The monomer–dimer gas on the bilayer kagome lattice with two types of bond

The infinite bilayer kagome lattice has sites A to F in each cell (r₁,r₂). With a bare letter meaning cell 0, the bonds of type 1 are the translates of A–C, A–C(−1,0), A–E, A–E(0,−1), B–D, B–D(−1,0), B–F, B–F(0,−1), C–E, C–E(1,−1), D–F and D–F(1,−1); those of type 2 are the translates of A–B, C–D and E–F. Dimers cover bonds, no two sharing a site, with activity 2z on type 1 and z on type 2, where z = 1. Bound the pressure p = lim (ln Z)/N per site.

Bounds are rounded outwards (lower ones down, upper ones up). Gaps and percentages come from the printed numbers.

By Heilmann–Lieb the matching polynomial's roots are real, with squares x ≤ 4×8 = 32, as a path continues along bonds of total weight at most 8. So p is the mean of g(x) = ½ ln(1 + x), whose derivatives alternate in sign. By Godsil, ⟨xᵏ⟩ counts closed walks of length 2k on the tree of self-avoiding paths, each outward step weighted by its activity over z.

From any site, the paths of 1, 2, … steps weigh 9, 64, 424, 2832, 18672, and the closed walks of 2, 4, … steps 9, 9² + 4×2×7 + 8 = 145, 9³ + 2×9×64 + 4×2×7² + 8² + 424 = 2761, then 57057 and 1238409.
With four rings of 3 bonds per cell, of total weight 32, the mean first departs from that on the tree of all non-reversing paths at k = 3: 2793 − 6×32/6 = 2761.

For k = 0, 1, …, the moments mₖ = ⟨xᵏ⟩ begin 1, 9, 145, 2761, 57057, 1238409, 27775601, 637760713. The means of (32 − x)xᵏ begin 23, 143, 1879, 31295, 587415, 11853487.

A Gauss, Radau or Lobatto rule replaces the spectrum by a few weighted nodes with the same moments up to order K, fixing none, one or both ends of x's range as nodes. The others are the roots of a polynomial that is orthogonal under the weight which vanishes at those ends. The rule integrates a Hermite interpolant of g, whose remainder has one sign, so rules with a node at 0 give lower bounds and the others upper bounds.
K = 1: Lobatto gives (23/32) g(0) + (9/32) g(32), so p ≥ 0.491.
   Gauss gives g(9), so p ≤ 1.152.
K = 2: Radau gives (64/145) g(0) + (81/145) g(145/9), so p ≥ 0.793.
   Radau gives (529/593) g(143/23) + (64/593) g(32) ≈ 0.882 + 0.189, so p ≤ 1.071.
K = 3: Lobatto gives 0.3787 g(0) + 0.5770 g(1879/143) + (239/5394) g(32) ≈ 0 + 0.764 + 0.077, so p ≥ 0.841.
   Gauss, from the roots of 4x² − 91x + 239, gives 0.6423 g((91 − √4457)/8) + 0.3577 g((91 + √4457)/8) ≈ 0.448 + 0.542, so p ≤ 0.990.
K = 4: Radau, from the roots of 239x² − 7073x + 40634, gives 0.28626 g(0) + 0.46846 g(7.802) + 0.24528 g(21.79) ≈ 0 + 0.509 + 0.383, so p ≥ 0.892.
   Radau, from the roots of 1423x² − 28193x + 59034, gives 0.5785 g(2.380) + 0.40252 g(17.433) + 0.01894 g(32) ≈ 0.3523 + 0.5865 + 0.0331, so p ≤ 0.972.
K = 5: Lobatto, from the roots of 59034x² − 1574815x + 7773485, gives 0.25936 g(0) + 0.44199 g(6.539) + 0.29058 g(20.14) + 0.0080728 g(32) ≈ 0 + 0.446 + 0.443 + 0.014, so p ≥ 0.903.
   Gauss, from the roots of 727x³ − 26333x² + 233213x − 287879, gives 0.4617 g(1.468) + 0.3601 g(11.70) + 0.1782 g(23.05) ≈ 0.209 + 0.458 + 0.283, so p ≤ 0.950.
K = 6: Radau, from the roots of 287879x³ − 12347245x² + 149164429x − 440401207, gives 0.21217 g(0) + 0.36861 g(4.376) + 0.28407 g(14.65) + 0.135154 g(23.8642) ≈ 0 + 0.3100 + 0.3907 + 0.2172, so p ≥ 0.917.
   Radau, from the roots of 4032281x³ − 134624371x² + 1067038291x − 1122500713, gives 0.4274 g(1.238) + 0.3526 g(10.28) + 0.21659 g(21.868) + 0.003423 g(32) ≈ 0.1722 + 0.4272 + 0.3389 + 0.0060, so p ≤ 0.945.

Gaps are relative to the last row's midpoint, p ≈ 0.930, and some odd K are skipped.
K | p ≥ | p ≤ | gap/p
6 | 0.917 | 0.945 | 3.0%
7 | 0.921 | 0.937 | 1.7%
8 | 0.9255 | 0.9352 | 1.0%
10 | 0.9282 | 0.9320 | 0.41%
12 | 0.9293 | 0.9308 | 0.16%
These rules and 12 exact moments took 0.8 s. The Mayer series begins 9/2 − 145/4 + 2761/6 − 57057/8 ≈ −6704, with growing terms. Over a range of z, K = 8 gives:
z | p ≥ | p ≤
1/4 | 0.48668 | 0.48701
1/2 | 0.6904 | 0.6927
1 | 0.9255 | 0.9352
2 | 1.182 | 1.210
4 | 1.454 | 1.512
10 | 1.824 | 1.938

The covered share of the sites is ρ = ⟨zx/(1 + zx)⟩. Its derivatives in x alternate too, and the rules without the top node are Padé approximants. These are the first few.
ρ ≤ 9z/(1 + 9z) = 0.9000
ρ ≥ 81z/(9 + 145z) ≥ 0.5259
ρ ≤ (36z + 239z²)/(4 + 91z + 239z²) ≤ 0.8234
ρ ≥ (2151z + 29002z²)/(239 + 7073z + 40634z²) ≥ 0.6497
ρ ≤ (6543z + 131582z² + 287879z³)/(727 + 26333z + 233213z² + 287879z³) ≤ 0.7772
K = 12 gives 0.7276 ≤ ρ ≤ 0.7349. The Bethe approximation, which ignores rings, gives p ≈ 0.9352, and that lies 0.47% of p above the upper bound.